Choosing moments to bound the energy of a C₁₂H₁₂ non-Kekulé diradical with one pentagon in the extended Hubbard model

The molecule is C₁₂H₁₂, with the SMILES [CH2]C(=C)C=CC=C1C=CC=C1[CH2]. Its 12 carbons, numbered in that order, have one π orbital each, and the 12 bonds are 1–2–3, 4–5–…–12, 2–4 and 7–11. The Hamiltonian is H = −t Σ hᵢⱼ + U Σ nᵢ↑nᵢ↓ + V Σ (nᵢ − 1)(nⱼ − 1), where hᵢⱼ = Σσ (c†ᵢσ cⱼσ + h.c.) hops along a bond. Here t = 1, U = 3 and V = 1 on the bonds, so energies are in units of t.

E₀ is the lowest energy of this finite lattice model with 12 π electrons. Which of nine families of constraints raise a lower bound on it most cheaply?

Bounds are rounded outwards (lower ones down, upper ones up). Unless stated otherwise, gaps and percentages come from the printed numbers.

The Hückel levels are −2.259, −1.890, −1.322, −1, −0.684, 0 (twice), 0.383, 1.138, 1.680, 1.851 and 2.102, so 12 free electrons leave an open shell, with two in the two orbitals at 0, at a total of −14.31. With the interaction, the best determinant found, with Sᶻ = 1, gives E₀ ≤ −8.494, and a Lanczos vector of spin 1 over 853,776 determinants gives E₀ ≤ −9.300. Their difference, 0.806, serves as the correlation energy.

A ground state makes the matrix ⟨A†B⟩ positive semidefinite for A, B in any list of operators, and has ⟨A†(Σnᵢ − 12)⟩ = 0, so the least ⟨H⟩ under these conditions is a lower bound. The first list has 1, cᵢσ, nᵢ, nᵢ↑nᵢ↓, cᵢ↑cᵢ↓, the spins Sᵢ and their adjoints. Averaging over spin rotations and the symmetry (1↔3) leaves 413 unknown moments, and the bound is −14.258. No state has the optimal moments found. They make atom 2 empty, single and double with probabilities p₀ = 0.000, p₁ = 1.000 and p₂ = 0.000, for which Cauchy–Schwarz limits √(⟨h₁₂⟩² + ⟨h₂₃⟩² + ⟨h₂₄⟩²) to √(8p₁)(√p₀ + √p₂) = 0.00, yet they have √(1.266² + 1.266² + 0.864²) = 1.99.

At atom 2 the equations of motion are
  [c₂↑, H] = −c₁↑ − c₃↑ − c₄↑ + 3n₂↓c₂↑ + φc₂↑,
  [n₂↓c₂↑, H] = 3n₂↓c₂↑ + φn₂↓c₂↑ − (n₂↓c₁↑ − S⁻₂c₁↓ + c†₁↓c₂↑c₂↓) − (n₂↓c₃↑ − S⁻₂c₃↓ + c†₃↓c₂↑c₂↓) − (n₂↓c₄↑ − S⁻₂c₄↓ + c†₄↓c₂↑c₂↓),
where φ = (n₁ − 1) + (n₃ − 1) + (n₄ − 1) is the potential of the other atoms.
They suggest some of these nine candidates, each taken together with adjoints, spin-rotated images and i ↔ j:
- Hubbard operators: nᵢ↓cᵢ↑ on the 12 atoms
- bond hops: c†ᵢσ cⱼσ′ on the 12 bonds
- spin-dressed electrons: Sᶻᵢcⱼ↑ + S⁻ᵢcⱼ↓ on the 12 bonds
- pair-dressed holes: c†ⱼ↓cᵢ↑cᵢ↓ on the 12 bonds
- spin twists: Sᵢ×Sⱼ on the 12 bonds
- distant charge dressings: nᵢcₖ↑ on the 15 pairs i, k two bonds apart
- two-site density matrices: ρ ⪰ 0 on the 12 bonds
- three-site density matrices: ρ ⪰ 0 on the 15 connected triples
- stationarity conditions: ⟨[H, A†B]⟩ = 0, true of any eigenstate, for A and B of the form cᵢ↑ or nᵢ↓cᵢ↑

Each round tries every candidate left. The table gives the share of the remaining gap that it closes, and in brackets the moments that it adds. Of those that close at least 2% and a third of the round's largest share, the best per added moment is kept. A row ends when its family is kept, and too large means over 3500 moments. We stop after six rounds. Figures for sets whose bounds aren't printed use unrounded values.

candidate | round 1 | round 2 | round 3 | round 4 | round 5 | round 6
Hubbard operators | 47% (167)
bond hops | 75% (532) | 59% (510)
spin-dressed electrons | 0% (443) | 11% (610) | 23% (569)
pair-dressed holes | 26% (419) | 1% (597) | 8% (569) | 26% (918) | 15% (918) | 6% (796)
spin twists | 0% (56) | 0% (56) | 0.4% (167) | 1% (140) | 3% (140) | 0.1% (126)
distant charge dressings | 2% (602) | 52% (792) | 19% (735) | 25% (1229) | 23% (1229) | too large
two-site density matrices | 19% (33) | 10% (0) | 3% (0) | 14% (0)
three-site density matrices | 58% (1000) | 46% (926) | 25% (803) | 37% (694) | 27% (694)
stationarity conditions | 0% (221) | 0% (221) | <0.1% (210) | 0.1% (210) | 0.1% (210) | 1% (176)

round | added | moments | largest block | seconds for the kept set | E₀ ≥ | gap/correlation energy
1 | Hubbard operators | 580 | 22 | 0.1 | −11.935 | 327%
2 | bond hops | 1090 | 44 | 1 | −10.377 | 134%
3 | spin-dressed electrons | 1659 | 44 | 2.0 | −10.134 | 103%
4 | two-site density matrices | 1659 | 44 | 1.9 | −10.020 | 89%
5 | three-site density matrices | 2353 | 44 | 4.1 | −9.827 | 65%
6 | pair-dressed holes | 3149 | 66 | 7.9 | −9.793 | 61%

The distant charge dressings work together with the Hubbard operators: they raise the bound by 0.113 in round 1, but by 1.373 in round 2. Once the bond hops are in, the gain from distant charge dressings falls from 1.373 to 0.199. Leaving one family out of the final set multiplies its gap by 1.08 (Hubbard operators), 1.68 (bond hops), 1.60 (spin-dressed electrons), 1.00 (two-site density matrices), 1.24 (three-site density matrices) and 1.07 (pair-dressed holes).

Here are some uncertified moments of the optima found, beside the symmetry-averaged trial state's. Some spin correlations are left out.

moment | round 1 | round 2 | round 6 | trial state
⟨n₁⟩ | 0.998 | 0.997 | 0.998 | 0.999
⟨n₄⟩ | 0.984 | 0.989 | 0.986 | 0.993
⟨n₅⟩ | 1.009 | 1.008 | 1.008 | 1.005
⟨n₆⟩ | 0.968 | 0.977 | 0.971 | 0.983
⟨n₁↑n₁↓⟩ | 0.078 | 0.089 | 0.092 | 0.093
⟨n₂↑n₂↓⟩ | 0.208 | 0.185 | 0.188 | 0.187
⟨n₄↑n₄↓⟩ | 0.158 | 0.137 | 0.143 | 0.152
⟨n₅↑n₅↓⟩ | 0.195 | 0.170 | 0.172 | 0.176
⟨n₆↑n₆↓⟩ | 0.156 | 0.139 | 0.148 | 0.155
⟨h₁₂⟩ | 1.213 | 1.189 | 1.127 | 1.154
⟨h₂₄⟩ | 0.920 | 0.921 | 0.892 | 0.798
⟨h₄₅⟩ | 1.386 | 1.327 | 1.318 | 1.357
⟨h₅₆⟩ | 1.188 | 1.141 | 1.119 | 1.063
⟨h₆₇⟩ | 1.191 | 1.159 | 1.157 | 1.162
⟨S₁·S₂⟩ | – | – | −0.251 | −0.263
⟨S₂·S₄⟩ | – | – | −0.160 | −0.120
⟨S₄·S₅⟩ | – | – | −0.314 | −0.318
⟨S₅·S₆⟩ | – | – | −0.238 | −0.203

The mean occupations per one-electron orbital, each rounded on its own, are:

level | round 1 | round 2 | round 6 | trial state
−2.259 | 1.995 | 1.990 | 1.965 | 1.953
−1.890 | 1.990 | 1.976 | 1.942 | 1.937
−1.322 | 1.976 | 1.955 | 1.924 | 1.909
−1.000 | 1.938 | 1.890 | 1.880 | 1.856
−0.684 | 1.910 | 1.830 | 1.843 | 1.822
0.000 | 0.955 | 0.968 | 0.972 | 1.002
0.383 | 0.223 | 0.295 | 0.263 | 0.224
1.138 | 0.029 | 0.059 | 0.093 | 0.113
1.680 | 0.015 | 0.029 | 0.055 | 0.065
1.851 | 0.009 | 0.025 | 0.055 | 0.066
2.102 | 0.004 | 0.015 | 0.037 | 0.052

With the multipliers checked in interval arithmetic, the families kept give −9.793 ≤ E₀ ≤ −9.300. For other values of V, here is the bracket with the first list and Hubbard operators, and the share of it that one more family closes.

V | 0 | 0.375 | 0.75 | 1.5 | 3
E₀ ≤ | −7.839 | −8.329 | −8.883 | −10.289 | −17.239
E₀ ≥ | −8.962 | −9.924 | −11.060 | −14.074 | −23.771
bond hops | 5% | 35% | 52% | 67% | 58%
spin-dressed electrons | 55% | 32% | 18% | 5% | 2%
pair-dressed holes | 7% | 4% | 2% | 1% | 2%
spin twists | 0% | 0% | 0% | 0% | 0%
distant charge dressings | 7% | 31% | 45% | 59% | 50%
two-site density matrices | 0% | 7% | 9% | 11% | 7%
three-site density matrices | 23% | 40% | 46% | 43% | 43%
stationarity conditions | <0.1% | 0% | 0% | 0% | 0%